6 repelling beads joined by 7 springs

Classical beads a to f move in a plane. Each of the springs ab, ac, bc, bd, cd, de, ef has the energy r²/2, and each of the 15 pairs of beads adds −ln r, r being their distance. Springs can cross. Enclose the lowest energy E₀.

Bounds are rounded outwards (lower ones down, upper ones up), the best c down, and energies in other dimensions up. Gaps come from the printed bounds.

For any w > 0, −ln r ≥ m(w) − wr²/2 with m = (1 + ln w)/2, and equality at w = 1/r². Giving each pair a weight w leaves Σ m(w) plus a quadratic form in the positions, with the matrix Ω = L − L(w), where L is the springs' graph Laplacian and L(w) that of the weights. So Ω ⪰ 0 proves E₀ ≥ Σ m(w).

Equal weights. The degrees are 2, 3, 3, 3, 2, 1, and det(λ − L) = λ(λ − 2)(λ − 3)(λ − 4)(λ² − 5λ + 2). Its lowest nonzero root, 0.43845, must cover the eigenvalue 6w of L(w), so w = 0.07307 (rounded down) and E₀ ≥ −12.13.

Paths. There are 7, 4, 3, 1 pairs at graph distances D = 1, 2, 3, 4. Try w = c/D². By Cauchy–Schwarz a pair's r² is at most D times the sum of r² along a shortest path, so it loads each spring there by c/D, shared equally among such paths. The loads, divided by c, are
de: 1 + 3/2 + 3/3 + 1/4 = 3.75
ef: 1 + 1/2 + 2/3 + 1/4 = 2.4167
bd cd: 1 + (3/2)/2 + (3/2)/3 + (1/2)/4 = 2.375
ab ac: 1 + (1/2)/2 + (1/2)/3 + (1/2)/4 = 1.5417
bc: 1
Loads up to 1 keep Ω ⪰ 0, so c ≈ 0.2667. The unrounded c gives m ≈ −0.1609, −0.8540, −1.2595, −1.5472 and E₀ ≥ −9.87. Testing Ω directly allows c = 0.3532, for −7.77.

Free weights. E is convex in the Gram matrix of the beads, so its minimum in 5 dimensions is easy to find, and its unrounded distances give the best w, here rounded down.
pairs | D | r | w | m
ab ac | 1 | 1.221 | 0.67 | 0.2998
bc | 1 | 0.847 | 1.39 | 0.6647
bd cd | 1 | 1.536 | 0.423 | 0.0698
de | 1 | 2.081 | 0.23 | −0.2348
ef | 1 | 1.500 | 0.444 | 0.0940
ad | 2 | 2.622 | 0.145 | −0.4655
be ce | 2 | 3.583 | 0.0779 | −0.7762
df | 2 | 3.581 | 0.0779 | −0.7762
ae | 3 | 4.703 | 0.0452 | −1.0483
bf cf | 3 | 5.075 | 0.0388 | −1.1247
af | 4 | 6.203 | 0.0259 | −1.3268
Ω has the diagonal 0.444, 0.4, 0.4, 1.701, 1.125, 0.375, and exact elimination finds only the positive pivots 0.444, 0.155, 0.02, 0.184, 0.008. So E₀ ≥ −6.156. Weights of 14 digits (<0.01 s) give −6.1442873, and with the best of 150 descents in 2D,
−6.1442873 ≤ E₀ ≤ −6.1442872.

Relative to the spring energy, which the virial theorem fixes at 7.5, the gap is 80% with equal weights, 50% with paths, 22% with the best c and under 0.0001% with free weights. The relaxed optimum spans 2 dimensions (numerically), with Σx² = 28.4, 0.359 along its principal axes. In 1D the best found is −5.823.